Is there a gap in a chain of 3 species with biased exchange?

Each site of an infinite chain has the states |0⟩, |1⟩, |2⟩, and H = Σhᵢ, where hᵢ acts on 2 consecutive sites as P₁ + P₂ + P₃ + (1/2)P₄, with orthogonal projectors on
P₁: |01⟩ − 3|10⟩
P₂: |02⟩ − 3|20⟩
P₃: |12⟩ − 2|21⟩
P₄: the span of |11⟩, |22⟩
Bound Δ, the infimum of the positive spectrum over all finite defects and domain walls between zero-energy states.

All bounds are rounded outwards (lower ones down, upper ones up). The percentage width comes from the printed bounds, as does the percentage after “at least”, which is rounded down.

The moves conserve the counts N(1) and N(2). Up to period 3, the repeating pattern on which no term acts is 0.

Upper bounds. H maps a finite defect in such patterns only to other shapes and positions of it, and any positive level among these is at least Δ (z is the Bloch phase per step, tried at ±1). A search of hundreds of defects for low levels gave this example:
- …000 1 000… only hops, in steps of 1. On it 10H = 10 − 3z − 3z⁻¹. At z = 1 this is 2/5.

On 3 sites, h₁+h₂ splits the strings on which it acts into connected classes:
001 010 100 (and 1 more with this spectrum): [[1,−3,0], [−3,10,−3], [0,−3,9]]/10, eigenvalues 0, 7/10, 13/10
011 101 110 (and 1 more with this spectrum): [[6,−3,0], [−3,10,−3], [0,−3,14]]/10, characteristic polynomial (x − 1)(50x² − 100x + 33), eigenvalues (10 − √34)/10, 1, (10 + √34)/10
012 021 102 120 201 210: [[3,−4,−3,0,0,0], [−4,9,0,0,−3,0], [−3,0,10,−3,0,0], [0,0,−3,11,0,−4], [0,−3,0,0,10,−3], [0,0,0,−4,−3,17]]/10, eigenvalues 0, 7/10 (×2), 13/10 (×2), 2
111 (and 1 more with this spectrum): 1
112 121 211 (and 1 more with this spectrum): [[7,−4,0], [−4,10,−4], [0,−4,13]]/10, characteristic polynomial (x − 1)(100x² − 200x + 59), eigenvalues (10 − √41)/10, 1, (10 + √41)/10

A short certificate, checked exactly, is M = {h₁,h₂} + ΣᵢΣ_P aᵢ(P) g(P) Pᵢ ≥ 0, where h = Σg(P) P:
projector | g | a₁, a₂ | g − Σa
P₁ | 1 | 0.6, 0.28 | 0.12
P₂ | 1 | 0.5, 0.38 | 0.12
P₃ | 1 | 0.44, 0.44 | 0.12
P₄ | 1/2 | 0.19, 0.19 | 0.12
The anticommutators have total weight 1 at distance 1, as in H², and farther terms commute and have products ≥ 0. So the translates of M add up to at most H² − 0.12H, and Δ ≥ 0.12.

Lower bounds. Let εₘ be the least nonzero level of m consecutive terms with open ends. Terms more than 1 apart commute, so their products are ≥ 0, and ‖h‖ ≤ 1. Squaring the block and adding its translates, as Knabe did, then gives Δ ≥ (mεₘ − 1)/(m − 1). Gosset and Mozgunov's weights j(m + 1 − j) on the terms give (28/27)(ε₆ − 3/28) at m = 6. More flexibly, a semidefinite program makes Σᵢⱼhᵢhⱼ/(m − |i − j|) − γΣhᵢ/m + Y⊗1 − 1⊗Y ≥ 0 on the block, where Y acts on the excited states of m − 1 terms, within each class of strings that they connect. Over all translates Y cancels and only distant products are missing, so H² ≥ γH and Δ ≥ γ.
m | largest matrix | εₘ ≥ | in the class of | Knabe | Gosset–Mozgunov | unknowns in Y | γ | seconds
2 | 6 | 0.3596 | 112 | none | none | 5 | 0.229 | 0.02
3 | 12 | 0.3146 | 0112 | none | 0.0202 | 47 | 0.399999 | 0.05
4 | 30 | 0.3036 | 00112 | 0.0714 | 0.123 | – | not run | 0.01
5 | 90 | 0.3005 | 000112 | 0.125 | 0.172 | – | not run | 0.03
6 | 210 | 0.2996 | 0000112 | 0.159 | 0.199 | – | not run | 0.1

What mattered at m = 3. Each version of that inequality is limited by a worst block state (uncertified), whose products at distance 0, 1, … add up to about the best γ, in units of its energy. With Y = 0 it has 11, 66, 23% of its energy on successive terms, whereas Y forces equal shares.
version | % of its energy in the leading parts of h | products by distance | γ
Y = 0 | P₄: 73, P₃: 16, P₁: 10, P₂: 1 | 0.632, −0.466, 0.001 | 0.167
no products beyond distance 1 | P₃: 51, P₄: 49 | 0.756, −0.427 | 0.328
full | P₂: 50, P₁: 50 | 1.000, −0.600, ≈0 | 0.399999

So 0.399999 ≤ Δ ≤ 2/5, a width of under 0.001% of the upper bound. The level ε₆ ≤ 0.2997, with <1, 1, 4, 12, 66, 17% of its energy on successive terms, lies at least 25% below Δ: the ends put it inside the bulk gap.